Free energy of the spin-½ XY ferromagnet in a field on the kagome lattice at T = 4

The infinite kagome lattice has sites A, B and C in each cell (x,y). The bonds are A–B, A–B(−1,0), A–C, A–C(0,−1), B–C, B–C(1,−1) and their translates, where a bare letter means cell 0. Each site has Pauli matrices X, Y, Z, and H is the sum of −XᵢXⱼ − YᵢYⱼ over bonds and −Zᵢ over sites. Bound f = −T ln tr e^(−H/T) per site.

Bounds are rounded outwards (lower ones down, upper ones up). Gaps and their scale Δ come from the printed numbers, and Δ is rounded up.

Cover the lattice with copies of a tile of N sites. The product of their Gibbs states gives Nf ≤ −T ln tr e^(−H_tile/T) + ⟨cut bonds⟩ (Gibbs–Bogoliubov). For a lower bound, put bonds related by H's symmetries in one class, and divide each coupling in the tile by the share of its class that the tiles keep. H is then the mean of that tiling's symmetric images, and as f is concave in H, Nf is at least the scaled tile's free energy.

The tile 1 = A, 2 = B, 3 = C has these levels, with Sᶻ = ΣZᵢ/2.
Sᶻ = ±1/2: on ↑↑↓, ↑↓↑, ↓↑↑, [0, −2, −2; −2, 0, −2; −2, −2, 0] gives −4, 2 (×2)
Sᶻ = ±3/2: 0
These are without the field, which adds −2 Sᶻ.
The trace is e^(5/4) + 2e^(3/4) + 2e^(−1/4) + 3e^(−3/4) ≈ 10.699, and the cut bonds average zero, so f ≤ −3.1602. Scaling 1–2, 1–3, 2–3 by 2 makes the trace e^(9/4) + e^(7/4) + e^(3/4) + 3e^(−3/4) + 2e^(−5/4) ≈ 19.35, so f ≥ −3.9503.

These are the bounds from the most compact tiles found, with times that leave out that search.
N | bonds kept | f ≥ | f ≤ | time
3 | 3 of 6 | −3.9503 | −3.1602 | 0.02 s
6 | 7 of 12 | −3.7696 | −3.1960 | 0.02 s
9 | 12 of 18 | −3.6664 | −3.2412 | 0.09 s
12 | 18 of 24 | −3.5788 | −3.2820 | 3 s

Now order the sites by y, then x, then letter. Give each a shield, a few earlier sites, and let h be its bonds to earlier sites plus its field. By strong subadditivity, f is at least the mean over sites of ⟨h⟩ − T[S(site and shield) − S(shield)]. Each term alone is at least −T ln λmax(R), where R is e^(−h/T) traced over the site.
A has the earlier neighbours B(−1,0), C(0,−1), and R has eigenvalues 2.063, 2.305, 2.348, 2.589. Its shield then grows by C(1,−1), C(−1,0), C(2,−1).
B has the earlier neighbours A, C(1,−1), and R has eigenvalues 2.063, 2.305, 2.348, 2.589. Its shield then grows by C(2,−1), C(−1,0), C(3,−1).
C has the earlier neighbours B, A, and R has eigenvalues 2.063, 2.305, 2.348, 2.589. Its shield then grows by C(−1,0), C(2,−1), C(−2,0).
So −(4/3) ln(2.589 × 2.589 × 2.589) gives f ≥ −3.81. The Markov entropy decomposition instead minimizes that mean over density matrices that agree wherever their images under H's symmetries overlap, with shields grown to k sites. Its gap to the best tiling's f ≤ −3.2820 is given relative to Δ = 0.651, the most that the best lower bound lets f lie below −T ln 2.
k | unknown averages | f ≥ | gap/Δ | time
2 | 10 | −3.5001 | 34% | 0.2 s
3 | 58 | −3.4268 | 22% | 0.3 s
4 | 289 | −3.4238 | 22% | 0.9 s
5 | 1265 | −3.4229 | 22% | 7 s

These are some uncertified averages in the density matrices that attain those bounds, with a dash where none of them holds the sites.
average | k = 2 | k = 3 | k = 5
⟨XX⟩ on A, B | 0.310 | 0.275 | 0.270
⟨Z⟩ on A | 0.187 | 0.192 | 0.193
⟨XX⟩ on A, C(1,−1) | 0.559 | 0.099 | 0.083
⟨XX⟩ on B(−1,0), C(1,−1) | – | 0.085 | 0.030
⟨XX⟩ on C(0,−1), C(1,−1) | – | 0.060 | 0.043
⟨XX⟩ on A, C(2,−1) | – | 0.202 | 0.014

For comparison, the high-temperature series −T ln 2 − (5/2)T⁻¹ − (4/3)T⁻² + (53/12)T⁻³ is no bound. It is set beside the bounds on f here.
T | k = 3 ≥ | tiles ≤ | series
16 | −11.252 | −11.218 | −11.251
8 | −5.872 | −5.804 | −5.870
4 | −3.427 | −3.282 | −3.412
2 | −2.604 | −2.285 | −2.418
1 | −2.519 | −2.006 | −0.110